Consistent marginals for the spin-3/2 Heisenberg chain with a Dzyaloshinskii–Moriya term

Each site n ∈ ℤ has a spin Sₙ of length 3/2 (ħ = 1), and

H = Σₙ [Sₙ·Sₙ₊₁ + 0.25 (SᶻₙSˣₙ₊₁ − SˣₙSᶻₙ₊₁)].

Bound the ground-state energy per site, e, by requiring a cluster's density matrix to look translation invariant.

Gaps and percentages come from the printed, rounded numbers.

On S₁…S₄, sharing each term equally among its copies gives

K = (1/3) (S₁·S₂ + S₂·S₃ + S₃·S₄) + (1/12) (Sᶻ₁Sˣ₂ − Sˣ₁Sᶻ₂ + Sᶻ₂Sˣ₃ − Sˣ₂Sᶻ₃ + Sᶻ₃Sˣ₄ − Sˣ₃Sᶻ₄),

whose translates add up to H. The lowest of the 256 levels of K is −3.1241. So e ≥ −3.1241 (bounds are verified and rounded outwards). Averaged over translations, the true state has the same reduced density matrix (marginal) on S₁S₂S₃ and S₂S₃S₄, and minimizing ⟨K⟩ under that condition raises the bound to −3.0625. To see what matters, each row below requires one more operator to have the same mean on all its copies in the cluster. Each was picked for its gain and simplicity, from up to 13 tried at that step.

operator | copies' means in the previous optimal density matrix | e ≥ | part of the full gain so far
Sₙ·Sₙ₊₁ | −3.24, −2.51, −3.24 | −3.0692 | 89%
SᶻₙSˣₙ₊₁ − SˣₙSᶻₙ₊₁ | −0.65, −0.34, −0.65 | −3.0627 | 99.7%

The multipliers of these conditions add terms that cancel between translates. Rounded, they give the certificate

K′ = 0.25 S₁·S₂ + 0.5 S₂·S₃ + 0.25 S₃·S₄ + 0.0625 (Sᶻ₁Sˣ₂ − Sˣ₁Sᶻ₂) + 0.125 (Sᶻ₂Sˣ₃ − Sˣ₂Sᶻ₃) + 0.0625 (Sᶻ₃Sˣ₄ − Sˣ₃Sᶻ₄).

The lowest of the 256 levels of K′ is −3.0627. So e ≥ −3.0627. The full −3.0625 uses all the conditions, in a separate certificate.

Matrix-product states of bond dimension χ give e ≤ −2.723 (χ = 2), −2.809 (χ = 4), −2.872 (χ = 8), −2.886 (χ = 16) and −2.888 (χ = 32). The best product state found has −2.319, so the correlation energy is about 0.569. The table's three lower bounds impose no condition, equal means for the terms of H, and equal marginals. The gap from the third to −2.888 is given relative to the correlation energy.

cluster | states | no condition | terms of H | marginals | gap | time
S₁S₂ | 16 | −3.828 | −3.828 | −3.828 | 165% | 0.01 s
S₁S₂S₃ | 64 | −3.075 | −3.075 | −3.0627 | 31% | 0.03 s
S₁…S₄ | 256 | −3.1241 | −3.0627 | −3.0625 | 31% | 2 s

Hence −3.0625 ≤ e ≤ −2.888. The lower bound comes from the marginals on S₁…S₄, by a separate certificate that is not printed. On S₁…S₄, operators outside H close 0.1% of the gap left at −3.0627.

uncertified mean | optimum on 4 spins | trial state
Sₙ·Sₙ₊₁ | −2.938 | −2.765
SᶻₙSˣₙ₊₁ − SˣₙSᶻₙ₊₁ | −0.499 | −0.495

The optimum has entropy under 0.01 bits on S₁…S₄ but 2.00 on S₁S₂S₃, a drop that no translation-invariant state can have.

With coefficient g on O = SᶻₙSˣₙ₊₁ − SˣₙSᶻₙ₊₁, equal marginals within S₁S₂S₃ and freshly optimized trial states with χ ≤ 16 give:

g | e ≥ | e ≤ | product state | gap | ⟨O⟩ at the optimum | in the trial state
0.125 | −3.016 | −2.840 | −2.268 | 31% | −0.250 | −0.241
0.25 | −3.0627 | −2.886 | −2.319 | 31% | −0.502 | −0.494
0.375 | −3.142 | −2.964 | −2.403 | 32% | −0.755 | −0.747
0.5 | −3.252 | −3.072 | −2.516 | 32% | −1.002 | −0.982
0.75 | −3.560 | −3.368 | −2.812 | 35% | −1.447 | −1.368